Bound states of a waveguide link with two leads

← A · · · ·
· B C · D ·
· · E F G H
I J K L M ·
↓ · N O · ·

The lettered columns are 2, 2, 1, 1, 2 and 1 wide, and the rows, from the top, 2, 2, 1, 1 and 2 high. Each arrow continues its row or column to infinity. With hard walls, bound the eigenvalues λₙ of −∇² below the continuum.

Bounds are rounded outwards (lower ones down, upper ones up). Gaps and binding energies come from the printed numbers.

The leads are 2 wide, so the continuum's edge is π²/4 = 2.467401. Hersch's method gives each shared border its own number p, and adds p∫ψ² over that border to the energy on one side and −p∫ψ² on the other, which changes nothing in total. Each piece then separates into intervals with these Robin coefficients at their ends (∞ at walls), and λ₁ is at least the lowest piece's level. The table gives each interval's two coefficients and its ground state, with rounded constants and coordinates measured within the piece, and adds up the exact levels, each rounded down.

piece | x ends: ground state | y ends: ground state | level ≥
A | (0.83, ∞): sin(1.11(2−x)) | (−0.1, ∞): sin(0.716(2−y)) | 1.225 + 0.512 = 1.737
B | (∞, 0.6): sin(1.05x) | (∞, 0.1): sin(0.844y) | 1.093 + 0.712 = 1.805
C | (−0.6, ∞): sin(1.05(1−x)) | (0, ∞): cos(πy/4) | 1.108 + 0.616 = 1.724
D | (∞, ∞): sin(πx/2) | (−0.9, ∞): sinh(0.839(2−y)) | 2.467 − 0.705 = 1.762
E | (∞, 0): sin(πx/2) | (−0.6, 0): cosh(0.861(1−y)) | 2.467 − 0.742 = 1.725
F | (0, −0.4): cosh(0.678x) | (−0.1, ∞): sin(1.50(1−y)) | −0.460 + 2.263 = 1.803
G | (0.4, 2.8): sin(0.856(2−x) + 0.30) | (0.3, 0.9): cos(1.01y − 0.29) | 0.732 + 1.027 = 1.759
H | (−2.8, ∞): sinh(2.78(1−x)) | (∞, ∞): sin(πy) | −7.720 + 9.869 = 2.149
I | (∞, −1.4): sinh(1.39x) | (0.83, ∞): sin(1.97(1−y)) | −1.930 + 3.879 = 1.949
J | (1.4, −2.8): cosh(2.80x + 0.55) | (∞, ∞): sin(πy) | −7.841 + 9.869 = 2.028
K | (2.8, −0.4): sin(0.834x + 0.29) | (0.7, 0.6): cos(1.08y − 0.57) | 0.695 + 1.168 = 1.863
L | (0.4, 0.5): cos(0.914x − 0.41) | (1.1, 0.1): cos(0.958y − 0.85) | 0.834 + 0.918 = 1.752
M | (−0.5, ∞): (2−x) | (∞, −0.3): sin(1.35y) | 1.829
N | (∞, −0.2): sin(1.43x) | (∞, −0.7): sinh(0.570y) | 2.050 − 0.326 = 1.724
O | (0.2, ∞): sin(1.69(1−x)) | (∞, −1.1): sinh(1.07y) | 2.851 − 1.145 = 1.706

The leads at A and I, with p = −0.83, have π²/4 − 0.83² ≥ 1.778. So λ₁ ≥ 1.706.

Cutting off a lead 1.5 widths down with a Robin wall of coefficient κ leaves a tail that costs at least its threshold minus κ². So λₙ is at least the smaller of that and the cut region's n-th level, which finite elements bound by Lehmann–Goerisch. The same functions, with tails that decay at the rate κ, give upper bounds. Binding is the edge minus the upper bound.

n | κ | lower | upper | binding/edge | gap/binding
1 | 0.648 | 2.04721 | 2.04727 | 17.0% | 0.014%
2 | 0.5334 | 2.18273 | 2.18279 | 11.5% | 0.021%

Neumann cuts at the arrows' tails leave level 3 at or above 2.813, so exactly two levels lie below the edge. The maps give the trial probabilities in percent (uncertified), with the sign of ψ, or ± where both signs matter.

n = 1, with under 1% in the leads:
 · <1  ·  ·  ·  ·
 · <1 <1  ·  8  ·
 ·  ·  4 11 27 <1
<1 <1  9 19 13  ·
 ·  ·  4  5  ·  ·

n = 2, with 18% in the leads:
  · +45   ·   ·   ·   ·
  · +34  +3   ·  <1   ·
  ·   ·  <1  <1  <1  <1
 <1  <1  <1  <1  <1   ·
  ·   ·  <1  <1   ·   ·